Band bottom of a body-centred tetragonal array of quantum dots with space group I4̄m2

A particle in the infinite continuum has H = −∇²/(4π²) + V. The cell is spanned by perpendicular vectors of lengths 1, 1 and 1.25, with the extra translation (1/2, 1/2, 1/2). With centres in fractional coordinates, V = −0.8 in balls of radius 0.14 centred at (0, 1/4, 0.4), (0, 3/4, 0.4), (1/4, 0, 0.6) and (1/4, 1/2, 0.1); and V = 0 elsewhere. Bound its least energy E₀.

Bounds are rounded outwards (lower ones down, upper ones up), and each term in a sum's upper bound is rounded up. Percentage widths come from the printed numbers.

The balls fill f = 8×(4π/3)×0.14³/1.25 ≈ 0.0735619 of the cell. So ⟨V⟩ ≈ −0.0588495, its variance is σ² ≈ 0.043616, and −0.8 ≤ E₀ ≤ −0.05884. Wave vectors are listed in the reciprocal basis, so exp(2πi G·r) is periodic for integers G = (h, j, l) with h + j + l even, and |G|² = h² + j² + 0.64l². The ground state is periodic, and every wave but the constant has kinetic energy t = |G|² ≥ 1.64. Temple's bound is ⟨V⟩ − σ²/(1.64 − 0.8 − ⟨V⟩) ≥ −0.1074. Capping all those t at 1.64 lowers H to 1.64 + V minus 1.64 times the projector on the constant. So E is a lower bound if 1.64 + V − E is positive, with harmonic mean at least 1.64. At E = −0.10242 that mean is 1/(0.0735619/0.94242 + 0.9264381/1.74242) ≈ 1.640009.

The Fourier coefficients are V(G) = V f F S, where F = 3(sin x − x cos x)/x³ at x = 2π|G| × radius, and S is the mean of exp(−2πi G·r) over the centres. Let w sum |V(G)|² over a set of equivalent G, so that by Parseval the w total σ². Among the first shells, it vanishes for (1, 1, 0), (2, 0, 0) and (1, 1, 2). Off the constant, H ≥ t − 0.8, so by the Schur complement any E below 0.84 with Σ w/(t − 0.8 − E) ≤ ⟨V⟩ − E is a lower bound. Try E = −0.07088, with F and w calculated from unrounded values:

G | count | t | x | F | S | w | w/(t − 0.72912) ≤
(1, 0, 1) | 8 | 1.64 | 1.13 | 0.879 | −0.405 − 0.294i | 0.005348 | 0.005872
(0, 0, 2) | 2 | 2.56 | 1.41 | 0.815 | 0.309 | 0.000440 | 0.000241
(2, 1, 1) | 16 | 5.64 | 2.09 | 0.626 | 0.405 − 0.294i | 0.005435 | 0.001107
(2, 0, 2) | 8 | 6.56 | 2.25 | 0.576 | 0.951i | 0.008322 | 0.001428
(1, 0, 3) | 8 | 6.76 | 2.29 | 0.566 | 0.155 − 0.476i | 0.002217 | 0.000368

The remaining 0.02185, or 50% of σ², has t ≥ 8 and adds at most 0.003006. The total, 0.012022, is under ⟨V⟩ − E ≥ 0.012030, so E₀ ≥ −0.07088, which beats −0.10242.

In real space, cut out a ball of radius 0.216 around each dot, with a free (Neumann) wall, which can only lower the energy. These don't overlap, and H ≥ 0 between them. At E = −0.22698 the radial solution sin(qr)/r has q ≈ 4.756, no node, and u′/u ≈ −1.088 at r = 0.14. The outer solution, with decay rate 2.9935 and no slope at the wall, has the lower value −1.089 there. Joined, they make a positive u with Hu ≥ Eu, so E₀ ≥ −0.22698, which is no better than −0.07088.

Now keep all waves below t = Λ, and write [g] for a function's matrix in them. Schur's bound subtracts ([V²] − [V]²)/(Λ − 0.8 − E) from [V]. Capping the kinetic energy at Λ replaces [V] by [1/(Λ + V − E)]⁻¹ − Λ + E, since a positive g is at least [1/g]⁻¹. Either way, E is a lower bound if t plus that matrix has no eigenvalue below E.

waves | Λ | Ritz (upper) | Schur | capped | width/(⟨V⟩ − E₀) | time
1 | 1.64 | −0.058 | −0.106 | −0.103 | 561% | 3 ms
15 | 4 | −0.062 | −0.076 | −0.075 | 162% | 5 ms
59 | 8 | −0.0653 | −0.0691 | −0.0689 | 45% | 13 ms
161 | 16 | −0.06663 | −0.06760 | −0.06757 | 12% | 0.1 s
395 | 29 | −0.06679 | −0.06721 | −0.06721 | 5.2% | 0.99 s
1001 | 52.8 | −0.06687 | −0.06704 | −0.06704 | 2.1% | 10 s

So −0.06704 ≤ E₀ ≤ −0.06687. The table's percentages take ⟨V⟩ − E₀ as 0.0080205. From 161 waves on, the width falls about as Λ^−1.4. The Ritz state has kinetic energy 0.0089, and 9.5% of its weight in the balls, which fill 7.4%.

Second-order perturbation theory has Σw/t ≈ 0.003261 + 0.000172 + 0.000964 + 0.001269 + 0.000328, plus at most 0.002732. Its energy, in [−0.06758, −0.06484], isn't placed on either side of E₀ by these bounds.

At other strengths:

V scaled by | ⟨V⟩ | capped, one wave | E₀ from 395 waves
−1 | 0.05885 | 0.04021 | [0.05214, 0.05243]
0.25 | −0.01471 | −0.01657 | [−0.015192, −0.015169]
1 | −0.05885 | −0.10242 | [−0.06721, −0.06679]
4 | −0.23540 | −1.77723 | [−0.429, −0.417]